Three electrons on a ring with a barrier

Three electrons (ħ = m = 1) move in the continuum on a ring of circumference 6, with −3 ≤ x ≤ 3, in the potential v(x) = 0.5χ[−0.5, 0.5], where χ is 1 on its interval and 0 elsewhere. They have the softened Coulomb repulsion w(r) = 2/√(r² + 0.25) along the chord r = (6/π)|sin(πΔx/6)|. E is the lowest doublet without flux. What does a flux Φ of half a quantum do?

Bounds, including those on w and one-electron levels, are rounded outwards (lower ones down, upper ones up). Tabulated gaps come from the printed numbers.

The lowest one-electron levels are:
Φ | orbital | free wavenumber | energy to first order in v | certified at least
0 | 1 | 0 | 0 + 0.083 | 0.060
0 | 2, 3 | ±(1/3)π | 0.548 + 0.083 ± 0.069 | 0.561, 0.703
0 | 4, 5 | ±(2/3)π | 2.193 + 0.083 ± 0.034 | 2.239, 2.321
½ | 1, 2 | ±(1/6)π | 0.137 + 0.083 ± 0.080 | 0.140, 0.275
½ | 3, 4 | ±(1/2)π | 1.234 + 0.083 ± 0.053 | 1.262, 1.380
Dropping w gives E ≥ 2 × 0.060 + 0.561 = 0.681, and w ≥ w(6/π) ≥ 1.013 for each of three pairs raises that to 3.720.

A preliminary trial state gives E ≤ 5.17. Bazley's inequality w ≥ P[P(w + c)⁻¹P]⁻¹P − c holds for any projection P and shift c > 0. If P keeps the orbital products with energy under the cutoff 5.17 + 3c, all others stay at or above 5.17, and a finite matrix gives the bound. Projected singly, the pairs in the orbitals (1,1,2), even or odd under exchange, would trade means for harmonic means:
pair | number | ⟨w⟩ | 1/⟨1/(w + 0.7)⟩ − 0.7
(1,1) even | 1 | 1.855 | 1.599
(1,2) odd | 1.5 | 1.810 − 0.581 ≈ 1.229 | 1.188
(1,2) even | 0.5 | 1.810 + 0.581 ≈ 2.391 | 2.115
First order is about 0.681 + 1.855 + 1.5 × 1.229 + 0.5 × 2.391 ≈ 5.575. The cutoff 7.27 keeps 58 doublets and gives 5.153. The best trial state's main configurations in the first eight orbitals have these uncertified weights.
orbitals | energy | in that matrix's lowest state | in the best trial state
(1,1,2) | 2 × 0.060 + 0.561 = 0.681 | 0.8250 | 0.8189
(2,3,3) | 0.561 + 2 × 0.703 = 1.967 | 0.0804 | 0.0811
(1,2,3) | 0.060 + 0.561 + 0.703 = 1.324 | 0.0349 | 0.0351
(1,2,5) | 0.060 + 0.561 + 2.321 = 2.942 | 0.0256 | 0.0271
(1,3,4) | 0.060 + 0.703 + 2.239 = 3.002 | 0.0233 | 0.0248
(1,1,4) | 2 × 0.060 + 2.239 = 2.359 | 0.0037 | 0.0039
(2,4,4) | 0.561 + 2 × 2.239 = 5.039 | 0.0017 | 0.0020
all others | – | 0.0054 | 0.0071

Rayleigh–Ritz gives upper bounds, and gaps are relative to w's effect, 4.48.
c | cutoff | states | lower | upper | gap | time
0.7 | 7.27 | 58 | 5.153 | 5.169 | 0.36% | 50 ms
3 | 14.17 | 170 | 5.16104 | 5.16187 | 0.019% | 80 ms
7 | 26.17 | 450 | 5.16155 | 5.16169 | 0.0031% | 0.20 s
15 | 50.17 | 1236 | 5.161640 | 5.161652 | 0.00027% | 1.5 s
So 5.161640 ≤ E ≤ 5.161652. Even without w, the enclosures of the orbital energies would leave a gap of 3.6×10⁻⁶. The trial state has ⟨Σw⟩ ≈ 4.19 and largest natural occupations 1.752, 0.972, 0.215, 0.032.

The same method encloses the other states.
state | bound without w | main orbitals and weight | lower | upper | minus E
lowest quartet at Φ = 0 | 1.324 | (1,2,3), 99% | 5.278966 | 5.278981 | [0.117314, 0.117341]
lowest doublet at Φ = ½ | 0.555 | (1,1,2), 81% | 5.040113 | 5.040125 | [−0.121539, −0.121515]
lowest quartet at Φ = ½ | 1.677 | (1,2,3), 99% | 5.622953 | 5.622967 | [0.461301, 0.461327]
The flux lowers the ground state by between 0.121515 and 0.121539. The ground state is a doublet at both fluxes.

Other repulsions give:
w | ground state at Φ = 0 | at Φ = ½ | shift
0.2/√(r² + 0.25) | doublet [1.16618, 1.16620] | doublet [1.04210, 1.04211] | [−0.12410, −0.12407]
0.5/√(r² + 0.25) | doublet [1.87282, 1.87285] | doublet [1.75094, 1.75097] | [−0.12191, −0.12185]
1/√(r² + 0.25) | doublet [3.00826, 3.00831] | doublet [2.88804, 2.88809] | [−0.12027, −0.12017]
3/√(r² + 0.25) | doublet [7.21209, 7.21220] | doublet [7.08782, 7.08793] | [−0.12438, −0.12416]